N-representability conditions along a potential curve: starting from one C=C bond and one C–H σ bond of cis-hex-3-ene-1,5-diyne

We compare three geometries.
A. cis-hex-3-ene-1,5-diyne (C₆H₄, SMILES C#C/C=C\C#C, with its heavy atoms numbered from the left). Bond lengths in Å: C3–C4 1.34; C4–H9 1.08.
B. cis-hex-3-ene-1,5-diyne, with its C3–C4 bond stretched from 1.34 to 1.55 Å. Bond lengths in Å: C4–H9 1.08.
C. cis-hex-3-ene-1,5-diyne, with its C3–C4 bond stretched from 1.34 to 2.75 Å. Bond lengths in Å: C4–H9 1.08.

We keep 6 electrons in 6 atom-centred combinations of RHF/6-31G orbitals, and freeze the other 34. They are 1 = sp(C4→H9), 2 = s(H9), 3 = sp(C3→C4), 4 = sp(C4→C3), 5 = p(C3), 6 = p(C4).

H = Σ h_pq E_pq + ½ Σ (pq|rs)(E_pq E_rs − δ_qr E_ps), where E_pq = a_p†a_q + b_p†b_q, and a and b annihilate up and down electrons. Our bounds are for this finite model, defined by these rounded integrals, with h_pq = h_qp, (pq|rs) = (qp|rs) = (rs|pq) and all others zero. Repulsion integrals under 8 were replaced by their mean field. All energies are in millihartree. H leaves out the nuclear repulsion and the frozen electrons' energy, which change with the geometry, so only the gaps can be compared between geometries. Each integral is given at A/B/C.
h11 = −2870/−2773/−2466, h22 = −2107/−2062/−1882, h33 = −2616/−2466/−1763, h44 = −2946/−2816/−2225, h55 = −2215/−2068/−1538, h66 = −2606/−2483/−2068, h12 = −404/−407/−429, h13 = −22/−30/2, h14 = −102/−126/−94, h23 = −75/−59/−19, h24 = −85/−60/38, h34 = −631/−433/−47, h56 = −104/−61/−5
(11|11) = 814/816/821, (11|22) = 499/500/499, (11|33) = 403/361/218, (11|44) = 663/638/553, (11|55) = 315/286/189, (11|66) = 604/588/544, (22|22) = 815/817/819, (22|33) = 267/246/169, (22|44) = 373/364/332, (22|55) = 228/212/152, (22|66) = 370/363/341, (33|33) = 844/799/595, (33|44) = 550/490/273, (33|55) = 612/580/470, (33|66) = 400/361/223, (44|44) = 843/799/601, (44|55) = 399/360/225, (44|66) = 612/580/472, (55|55) = 589/561/487, (55|66) = 325/297/199, (66|66) = 589/561/487
(12|12) = 14/14/12, (13|13) = 9/0/0, (14|14) = 66/61/53, (16|16) = 66/66/70, (24|24) = 0/8/10, (34|34) = 15/12/0, (35|35) = 73/65/37, (46|46) = 73/65/37
(11|13) = 31/24/0, (11|14) = 24/21/−9, (11|24) = 9/0/0, (11|34) = −8/−13/−18, (11|56) = −20/−21/−17, (22|12) = 23/22/15, (22|13) = 19/15/0, (22|14) = 22/14/−17, (22|24) = −26/−32/−41, (33|12) = −10/−8/0, (33|13) = −38/−26/0, (33|14) = 9/14/15, (33|23) = −8/0/0, (33|24) = 20/19/11, (33|34) = 20/8/−9, (33|56) = −11/−12/−11, (44|12) = −27/−24/−11, (44|14) = 11/16/19, (44|24) = 31/31/27, (44|34) = 20/8/−9, (44|56) = −11/−12/−11, (55|13) = −25/−17/0, (55|14) = 8/10/9, (55|24) = 13/13/0, (55|34) = 0/0/−10, (55|56) = −13/−14/−11, (66|12) = −13/−11/0, (66|13) = 14/11/0, (66|14) = 8/8/0, (66|24) = 16/15/12, (66|34) = 0/0/−11, (66|56) = −13/−14/−11
(14|24) = −8/0/0, (16|35) = 8/0/0, (16|46) = 35/32/21, (35|46) = 23/18/0

We want one set of conditions that bounds the energy E of the lowest singlet well at all three geometries. Which are needed where? The variational 2-RDM (two-electron reduced density matrix) lower bound, or bootstrap, is a semidefinite program. Its unknowns are the one- and two-body moments (expectation values), and it minimizes ⟨H⟩ under conditions that the true state meets. The moments that it finds, the minimizer, need not be those of any state. They can be taken real, and averaged over spin rotations and the changes of orbitals' signs that leave H unchanged. We start with the sum rules ⟨N⟩ = 6, ⟨E_pq N⟩ = 6⟨E_pq⟩ and ⟨S²⟩ = 0, and with ⟨O†O⟩ ≥ 0 for every O that removes two electrons (the P condition), adds two (Q) or moves one (G). At each step we try further conditions, going on to larger ones, up to a limit, if none gains much. We shortlist them by their results, and from that list keep the cheapest that lowers the largest gap at least three quarters as much as the best.

For orbital 1, say, n1 = E11, q1 = n1 − 1, S1 is its spin, and s1 projects on single occupation. Numbers are computed in floating point unless they are called proved. Proved bounds are rounded outwards. Unproved energies and gains can be off by 1 in their last digit, as we round them so that they add up. Working uses the printed numbers, an expectation value given without working uses the unrounded moments, and a 0 may be a small number rounded.

The upper bounds come from trial states. Their main configurations are given as the number of electrons in each orbital, with their weights rounded down.
At A, the lowest singlet eigenvector is at −10954.401, with 111111 21.2%, 201111 10.1%, 110211 8.4%, 112011 8.2%, 111102 5.3%, 021111 5.3%.
At B, the lowest singlet eigenvector is at −10210.606, with 111111 23.5%, 201111 11.1%, 110211 8.3%, 112011 8.0%, 021111 5.8%, 111102 4.8%.
At C, the lowest singlet eigenvector is at −8075.078, with 111111 39.7%, 201111 19.0%, 021111 9.6%, 110211 4.1%, 112011 3.8%, 111102 2.7%.

Step 1. P, Q and G leave gaps of 4.556, 6.043 and 10.847.

We look at A. We show a few of the moments, rounded, in units of 10⁻⁴. We mostly pick ones that differ a lot from the trial state's, or that a test below depends on.
moment | meaning | trial state | minimizer
S1·S2 | spin correlation of sp(C4→H9) and s(H9) | −4300 | −4369
S1·S5 | spin correlation of sp(C4→H9) and p(C3) | −197 | −257
S1·S6 | spin correlation of sp(C4→H9) and p(C4) | 184 | 250
S2·S5 | spin correlation of s(H9) and p(C3) | 185 | 249
S2·S6 | spin correlation of s(H9) and p(C4) | −198 | −263
E41 | an electron from sp(C4→H9) to sp(C4→C3) | −331 | −335
E61E64 | electrons from sp(C4→H9) to p(C4) and from sp(C4→C3) to p(C4) | −27 | −95
Against the trial state, the minimizer changes the terms of H that move no electrons by −7.96. Among the others, it saves most on moving an electron from sp(C4→H9) to sp(C4→C3) (−0.94), then two electrons from sp(C4→H9) and sp(C4→C3) to p(C4) (−0.47).

To find the numbered tests, we scan thousands of simple inequalities at the minimizer, and pick a few that it breaks, favouring short ones with a large estimated gain.

Erdahl's T2 condition is ⟨O†O + OO†⟩ ≥ 0 for any sum O of products of a creator followed by two annihilators. The three-body terms cancel.
(1) This tests the amplitude for moving an electron from s(H9) to sp(C3→C4) with the T2 operators u = E61a2, v = E62a1 and w = E63a1, writing (u,v) for ⟨u†v + vu†⟩.
(u,u) = ⟨½ + ½ q1q2 − ½ q1q6 − ½ q2q6 − 2 S1·S6⟩ = 2419
(v,v) = ⟨½ + ½ q1q2 − ½ q1q6 − ½ q2q6 − 2 S2·S6⟩ = 3447
(w,w) = ⟨½ + ½ q1q3 − ½ q1q6 − ½ q3q6 − 2 S3·S6⟩ = 5328
(u,v) = ⟨−¼ − ¼ q1q2 + ¼ q1q6 + ¼ q2q6 − S1·S2 + S1·S6 + S2·S6⟩ = 2896
(u,w) = ⟨½ E12E31 − ½ E62E36⟩ = −223
(v,w) = ⟨½ E32 + ½ E32q1 + E62E36⟩ = 313
For O = 12u − 10v + w, (O,O) = 144(2419) + 100(3447) + 5328 − 240(2896) + 24(−223) − 20(313) = −8288, which is impossible. The trial state gives 8554. Mixing in 8288/16842 ≈ 49% of the trial state would repair it, so alone it can close at most that much of the gap.

We look at B.
moment | meaning | trial state | minimizer
S1·S6 | spin correlation of sp(C4→H9) and p(C4) | 205 | 298
S2·S6 | spin correlation of s(H9) and p(C4) | −221 | −314
S3·S4 | spin correlation of sp(C3→C4) and sp(C4→C3) | −4264 | −4323
S3·S6 | spin correlation of sp(C3→C4) and p(C4) | −328 | −361
E41 | an electron from sp(C4→H9) to sp(C4→C3) | −12 | −18
Against the trial state, the minimizer changes the terms of H that move no electrons by −10.37. Among the others, it saves most on moving an electron from sp(C4→H9) to sp(C4→C3) (−1.20), then two electrons from sp(C4→H9) and sp(C4→C3) to p(C4) (−0.62), then a pair from sp(C4→H9) to sp(C4→C3) (−0.51).

(2) An odd number of electrons in sp(C3→C4), sp(C4→C3) and p(C4) leaves a net spin. With Y = q3 + q4 + q6 and T = S3 + S4 + S6, Y + 2Tz is odd, so its square is at least 1, and averaging over rotations gives 3Y² + 4T² ≥ 3.
⟨Y²⟩ = ⟨3 − s3 − s4 − s6 + 2 q3q4 + 2 q3q6 + 2 q4q6⟩ = 30000 − 5801 − 5800 − 6975 + 2(−4195) + 2(764) + 2(−767) = 3028
⟨T²⟩ = ⟨¾ s3 + ¾ s4 + ¾ s6 + 2 S3·S4 + 2 S3·S6 + 2 S4·S6⟩ = ¾(5801) + ¾(5800) + ¾(6975) + 2(−4323) + 2(−361) + 2(323) = 5210
⟨3Y² + 4T² − 3⟩ = 3(3028) + 4(5210) − 30000 = −76, which is impossible. The trial state gives 77. So alone it can close at most 76/153 ≈ 50% of the gap.

We look at C.
moment | meaning | trial state | minimizer
q6 | excess electrons in p(C4) | 30 | −99
q5q6 | excess electrons in p(C3) times excess electrons in p(C4) | −1507 | −1915
S3·S6 | spin correlation of sp(C3→C4) and p(C4) | −1915 | −1541
S4·S5 | spin correlation of sp(C4→C3) and p(C3) | −1866 | −1486
E65 | an electron from p(C3) to p(C4) | 6452 | 6773
Against the trial state, the minimizer changes the terms of H that move no electrons by −4.36. Among the others, it saves most on moving an electron from p(C3) to p(C4) (−4.05), then an electron from sp(C3→C4) to sp(C4→C3) (−2.14).

(3) X = −q5 − q6, or 2 less the electrons in p(C3) and p(C4), takes integer values, so X² ≥ X.
⟨X⟩ = ⟨−q5 − q6⟩ = −(−104) − (−99) = 203
⟨X²⟩ = ⟨2 − s5 − s6 + 2 q5q6⟩ = 20000 − 8094 − 8067 + 2(−1915) = 9
⟨½X(X − 1)⟩ = ½(9) − ½(203) = −97, which is impossible. The trial state gives 53. So alone it can close at most 97/150 ≈ 65% of the gap.

T2′ extends T2 by letting each of its two squares add its own single annihilators, on any of the same orbitals, to O.
(4) This tests the amplitude for moving a pair from sp(C4→C3) to p(C4) with the T2′ operators u = q5a4, v = q6a4 and w = E46a6.
(u,u) = ⟨1 − s5⟩ = 10000 − 8094 = 1906
(v,v) = ⟨1 − s6⟩ = 10000 − 8067 = 1933
(w,w) = ⟨½ − ½ s6 − ½ q4q6⟩ = 5000 − ½(8067) − ½(−1007) = 1470
(u,v) = ⟨q5q6⟩ = −1915
(u,w) = 0
(v,w) = ⟨−E64²⟩ = 531
For O = 3u + 3v − w, (O,O) = 9(1906) + 9(1933) + 1470 + 18(−1915) − 6(0) − 6(531) = −1635, which is impossible. The trial state gives 818.

T1 is like T2, but for products of three annihilators. Braces limit O to some orbitals. Three sets in braces give the orbitals for each of O's three factors. Doublet or quartet limits O to that spin. We can ask that a few orbitals have a positive reduced density matrix, with only the electron numbers and spins that the other orbitals can complete. Its higher moments are new unknowns, shared with any other condition on those orbitals.
A condition's cost is its number of Lagrange multipliers: one for an equation or inequality, and r(r + 1)/2 for each spin block with r rows, which makes 2034 for P, Q and G. Its gain is the rise in the bound when we add it and solve again.
To search for good orbitals for a type of condition, we estimate the gains of many choices at one geometry, solve with up to three of the most promising, and list the best at that geometry. Other candidates may just take the orbitals of a numbered test. In all we solve with 21 conditions, and list 13.
condition | cost | gain at A | gain at B | gain at C | largest gap
(1) alone | 1 | 0.115 | 0.166 | 0.000 | 10.847
(2) alone | 1 | 0.000 | 0.053 | 0.000 | 10.847
(3) alone | 1 | 0.000 | 0.000 | 0.274 | 10.573
(1) with any coefficients | 6 | 0.120 | 0.168 | 0.000 | 10.847
(4) with any coefficients | 6 | 0.002 | 0.000 | 0.383 | 10.464
density matrix of {5,6} | 15 | 0.000 | 0.000 | 0.279 | 10.568
T2 on {1,2} | 39 | 0.000 | 0.000 | 0.000 | 10.847
density matrix of {1,2,4} | 105 | 0.473 | 0.501 | 0.665 | 10.182
density matrix of {3,5,6} | 105 | 0.054 | 0.145 | 2.269 | 8.578
(4) for every choice of orbitals | 120 | 0.000 | 0.000 | 0.461 | 10.386
quartet T1 | 210 | 0.583 | 0.804 | 0.905 | 9.942
T2′ on {1,3,4}†{5,6}{5,6} | 259 | 0.153 | 0.366 | 0.622 | 10.225
T2 on {1,2}†{5,6}{1,2,4} | 378 | 0.761 | 1.071 | 1.159 | 9.688
We keep the density matrix of {3,5,6}, and the gaps become 4.502, 5.898 and 8.578.

Step 2. The largest gap is at C.
moment | meaning | trial state | minimizer
S2·S6 | spin correlation of s(H9) and p(C4) | −299 | −506
S3·S6 | spin correlation of sp(C3→C4) and p(C4) | −1915 | −1569
S4·S5 | spin correlation of sp(C4→C3) and p(C3) | −1866 | −1513
E43 | an electron from sp(C3→C4) to sp(C4→C3) | 7274 | 7366
E65 | an electron from p(C3) to p(C4) | 6452 | 6620

We solve with 21 conditions, and list 9.
condition | cost | gain at A | gain at B | gain at C | largest gap
density matrix of {1,2,3} | 105 | 0.429 | 0.366 | 0.542 | 8.036
density matrix of {1,2,6} | 105 | 0.367 | 0.654 | 0.726 | 7.852
density matrix of {3,4,5} | 105 | 0.056 | 0.264 | 1.526 | 7.052
quartet T1 | 210 | 0.671 | 0.989 | 1.177 | 7.401
T2′ on {1,2,3,4}†{2}{1,4} | 336 | 0.409 | 0.399 | 0.401 | 8.177
T2 on {1,2}†{1,2,3,4}{1,2,3,4} | 606 | 0.838 | 1.039 | 0.807 | 7.771
quartet T2 on {1,3,4,5}†{3,5,6}{1,4,5,6} | 666 | 0.853 | 1.137 | 1.399 | 7.179
T1 on {1,2,3,4,6} | 875 | 1.834 | 2.327 | 2.997 | 5.581
T1 on {1,2}{1,3,5}{2,3,4,5,6} | 925 | 2.514 | 2.926 | 2.788 | 5.790
We keep T1 on {1,2,3,4,6}, and the gaps become 2.668, 3.571 and 5.581.

Step 3. The largest gap is at C.
moment | meaning | trial state | minimizer
S3·S5 | spin correlation of sp(C3→C4) and p(C3) | 1360 | 1203
S3·S6 | spin correlation of sp(C3→C4) and p(C4) | −1915 | −1610
S4·S5 | spin correlation of sp(C4→C3) and p(C3) | −1866 | −1554
E43 | an electron from sp(C3→C4) to sp(C4→C3) | 7274 | 7325
E65 | an electron from p(C3) to p(C4) | 6452 | 6697

We solve with 19 conditions, and list 8.
condition | cost | gain at A | gain at B | gain at C | largest gap
quartet T1 | 210 | 0.198 | 0.236 | 0.181 | 5.400
T2 on {1,2,6} | 423 | 0.040 | 0.115 | 0.050 | 5.531
T2′ on {4,5,6} | 606 | 0.000 | 0.000 | 0.065 | 5.516
T1 on {1,3,4,5,6} | 875 | 0.474 | 0.717 | 1.055 | 4.526
T2′ on {1,2,5,6}†{2,6}{1,2,6} | 898 | 0.212 | 0.284 | 0.078 | 5.503
T2′ on {3,4,5,6}†{4,6}{4,5,6} | 898 | 0.018 | 0.060 | 0.302 | 5.279
T2′ on {2,3,4,6}†{3,6}{1,3,4,6} | 1921 | 0.242 | 0.216 | 0.538 | 5.043
all of T1 | 2695 | 1.834 | 2.215 | 2.511 | 3.070
We keep all of T1, and the gaps become 0.834, 1.356 and 3.070.

Step 4. The largest gap is at C.
moment | meaning | trial state | minimizer
s5 | p(C3) singly occupied | 8420 | 8318
S3·S6 | spin correlation of sp(C3→C4) and p(C4) | −1915 | −1828
S4·S5 | spin correlation of sp(C4→C3) and p(C3) | −1866 | −1773
E41 | an electron from sp(C4→H9) to sp(C4→C3) | 771 | 803
E65 | an electron from p(C3) to p(C4) | 6452 | 6532

We solve with 18 conditions, and list 10.
condition | cost | gain at A | gain at B | gain at C | largest gap
density matrix of {3,4,5} | 105 | 0.000 | 0.002 | 0.526 | 2.544
quartet T1 | 210 | 0.000 | 0.000 | 0.000 | 3.070
T2 on {1,2,3} | 423 | 0.000 | 0.000 | 0.000 | 3.070
density matrix of {2,3,4,5} | 860 | 0.147 | 0.244 | 1.158 | 1.912
density matrices of {1,3,4,6} and {2,3,4,5} | 1720 | 0.189 | 0.355 | 1.438 | 1.632
T2 on {3,4,5,6}†{3,4,5}{3,4,5,6} | 2130 | 0.000 | 0.000 | 0.143 | 2.927
T2′ on {3,4,5}†{1,4,5}{3,4,6} | 2191 | 0.000 | 0.000 | 0.269 | 2.801
T2′ on {3,4,5,6}†{3,4,6}{1,3,4,5,6} | 5131 | 0.000 | 0.012 | 0.443 | 2.627
T2 on {3,4,5,6}†{1,3,4,6}{1,3,4,5,6} | 5476 | 0.000 | 0.010 | 0.225 | 2.845
T2 on {3,4,5,6}†{1,2,3,4,5,6}{1,2,3,4,5,6} | 12270 | 0.046 | 0.128 | 0.592 | 2.478
We keep the density matrix of {2,3,4,5}, and the gaps become 0.687, 1.112 and 1.912.

Step 5. The largest gap is at C.
moment | meaning | trial state | minimizer
q3 | excess electrons in sp(C3→C4) | 17 | 39
S1·S6 | spin correlation of sp(C4→H9) and p(C4) | 307 | 335
S2·S6 | spin correlation of s(H9) and p(C4) | −299 | −330
E41 | an electron from sp(C4→H9) to sp(C4→C3) | 771 | 812
E65 | an electron from p(C3) to p(C4) | 6452 | 6503

We solve with 8 conditions, and list 6.
condition | cost | gain at A | gain at B | gain at C | largest gap
quartet T1 | 210 | 0.000 | 0.000 | 0.000 | 1.912
density matrix of {1,3,5,6} | 860 | 0.261 | 0.470 | 0.404 | 1.508
density matrix of {1,2,4,6} | 860 | 0.071 | 0.144 | 0.754 | 1.158
T2′ on {1,2,3,4,6} | 10455 | 0.116 | 0.245 | 0.897 | 1.015
T2 on {1,2,3,4,5,6}†{1,3,4,5}{1,3,5,6} | 11421 | 0.165 | 0.306 | 0.055 | 1.857
T2′ on {1,3,5,6}†{2,3,4,5,6}{1,2,3,4,5,6} | 13458 | 0.487 | 0.752 | 0.828 | 1.084
We keep the density matrix of {1,2,4,6}, and the gaps become 0.616, 0.968 and 1.158.

The non-parallelity error, the largest gap less the smallest, has gone from 6.291 to 0.542. For comparison, P, Q and G would leave 0.834, 1.356 and 3.494 with all of T1 at a cost of 2695, or 0.103, 0.226 and 1.503 with all of T2′ at a cost of 30201.

For the conditions that we kept, the Lagrange multipliers write H as a constant plus terms with nonnegative expectation values (a sum-of-squares certificate, too long to print). Rounding them and the trial states, checking in exact arithmetic and rounding the result outwards proves −10955.018 ≤ E(A) ≤ −10954.400, −10211.575 ≤ E(B) ≤ −10210.606 and −8076.237 ≤ E(C) ≤ −8075.078.
Evaluating the certificate in the trial state shows where the remaining gap at C is, rounded so as to add up: 0.009 in P, 0.062 in Q, 0.308 in G, 0.227 in the density matrix of {3,5,6}, 0.387 in all of T1, 0.074 in the density matrix of {2,3,4,5} and 0.091 in the density matrix of {1,2,4,6}. The other condition has under 0.001.